Four spin-½ fermions on a ring with a sideways force

Four spin-½ fermions (ħ = m = 1) move in the continuum on a ring of circumference 12, with −6 ≤ x ≤ 6, in the potential v(x) = −0.2 cos(πx/6). They have the softened dipolar repulsion w(r) = 1/(r² + 0.5625)^(3/2) along the chord r = (12/π)|sin(πΔx/12)|. E is the lowest singlet without flux. What does a flux Φ of half a quantum do?

Bounds, including those on w and one-particle levels, are rounded outwards (lower ones down, upper ones up). Gaps come from the printed numbers.

The lowest one-particle levels are:
Φ | orbital | free wavenumber | energy to first order in v | certified at least
0 | 1 | 0 | 0 + 0 | −0.094
0 | 2, 3 | ±(1/6)π | 0.137 + 0 ± 0 | 0.113, 0.204
0 | 4, 5 | ±(1/3)π | 0.548 + 0 ± 0 | 0.557, 0.559
½ | 1, 2 | ±(1/12)π | 0.034 + 0 ± 0.100 | −0.092, 0.086
½ | 3, 4 | ±(1/4)π | 0.308 + 0 ± 0 | 0.315, 0.337
Dropping w gives E ≥ −2 × 0.094 + 2 × 0.113 = 0.038, and w ≥ w(12/π) ≥ 0.016 for each of six pairs raises that to 0.134.

A preliminary trial state gives E ≤ 1.08. Bazley's inequality w ≥ P[P(w + c)⁻¹P]⁻¹P − c holds for any projection P and shift c > 0. If P keeps the orbital products with energy under the cutoff 1.08 + 6c, all others stay at or above 1.08, and a finite matrix gives the bound. Projected singly, the pairs in the orbitals (1,1,2,2), even or odd under exchange, would trade means for harmonic means:
pair | number | ⟨w⟩ | 1/⟨1/(w + 0.05)⟩ − 0.05
(1,1) even | 1 | 0.582 | 0.137
(1,2) odd | 3 | 0.335 − 0.254 ≈ 0.081 | 0.043
(1,2) even | 1 | 0.335 + 0.254 ≈ 0.589 | 0.144
(2,2) even | 1 | 0.431 | 0.071
First order is about 0.038 + 0.582 + 3 × 0.081 + 0.589 + 0.431 ≈ 1.883. The cutoff 1.38 keeps 42 singlets and gives 0.836. That matrix's lowest state has a different spatial symmetry from the best trial state, whose main configurations in the first eight orbitals have these uncertified weights.
orbitals | energy | in the best trial state
(1,2,2,3) | −0.094 + 2 × 0.113 + 0.204 = 0.336 | 0.3452
(1,1,3,3) | −2 × 0.094 + 2 × 0.204 = 0.220 | 0.1872
(1,2,3,4) | −0.094 + 0.113 + 0.204 + 0.557 = 0.780 | 0.0953
(2,2,3,3) | 2 × 0.113 + 2 × 0.204 = 0.634 | 0.0944
(1,2,2,5) | −0.094 + 2 × 0.113 + 0.559 = 0.691 | 0.0620
(1,1,2,2) | −2 × 0.094 + 2 × 0.113 = 0.038 | 0.0471
(1,3,3,5) | −0.094 + 2 × 0.204 + 0.559 = 0.873 | 0.0441
all others | – | 0.1247

Rayleigh–Ritz gives upper bounds, and gaps are relative to w's effect, 1.01.
c | cutoff | states | lower | upper | gap | time
0.05 | 1.38 | 42 | 0.83 | 1.10 | 27% | 80 ms
0.2 | 2.28 | 114 | 0.97 | 1.08 | 11% | 90 ms
0.5 | 4.08 | 351 | 1.026 | 1.057 | 3.1% | 0.20 s
1 | 7.08 | 1090 | 1.0437 | 1.0513 | 0.75% | 1.4 s
So 1.0437 ≤ E ≤ 1.0513. The trial state has ⟨Σw⟩ ≈ 0.515 and largest natural occupations 1.237, 1.184, 1.166, 0.195.

The same method encloses the other states.
state | bound without w | main orbitals and weight | lower | upper | minus E
lowest triplet at Φ = 0 | 0.129 | (1,1,2,3), 61% | 0.9868 | 0.9943 | [−0.0645, −0.0494]
lowest quintet at Φ = 0 | 0.780 | (1,2,3,4), 97% | 1.2445 | 1.2459 | [0.1932, 0.2022]
lowest singlet at Φ = ½ | −0.012 | (1,1,2,2), 48% | 0.9477 | 0.9548 | [−0.1036, −0.0889]
lowest triplet at Φ = ½ | 0.217 | (1,1,2,3), 35% | 1.0718 | 1.0794 | [0.0205, 0.0357]
lowest quintet at Φ = ½ | 0.646 | (1,2,3,4), 97% | 1.1088 | 1.1102 | [0.0575, 0.0665]
The flux lowers the ground state by between 0.0320 and 0.0466. The ground state is a triplet at Φ = 0 and a singlet at Φ = ½.

Other repulsions give:
w | ground state at Φ = 0 | at Φ = ½ | shift
0.1/(r² + 0.5625)^(3/2) | singlet [0.2115, 0.2144] | singlet [0.1397, 0.1423] | [−0.0747, −0.0692]
0.25/(r² + 0.5625)^(3/2) | triplet [0.4146, 0.4227] | singlet [0.3264, 0.3348] | [−0.0963, −0.0798]
0.5/(r² + 0.5625)^(3/2) | triplet [0.639, 0.653] | singlet [0.574, 0.589] | [−0.079, −0.050]
1.5/(r² + 0.5625)^(3/2) | triplet [1.234, 1.260] | singlet [1.219, 1.232] | [−0.041, −0.002]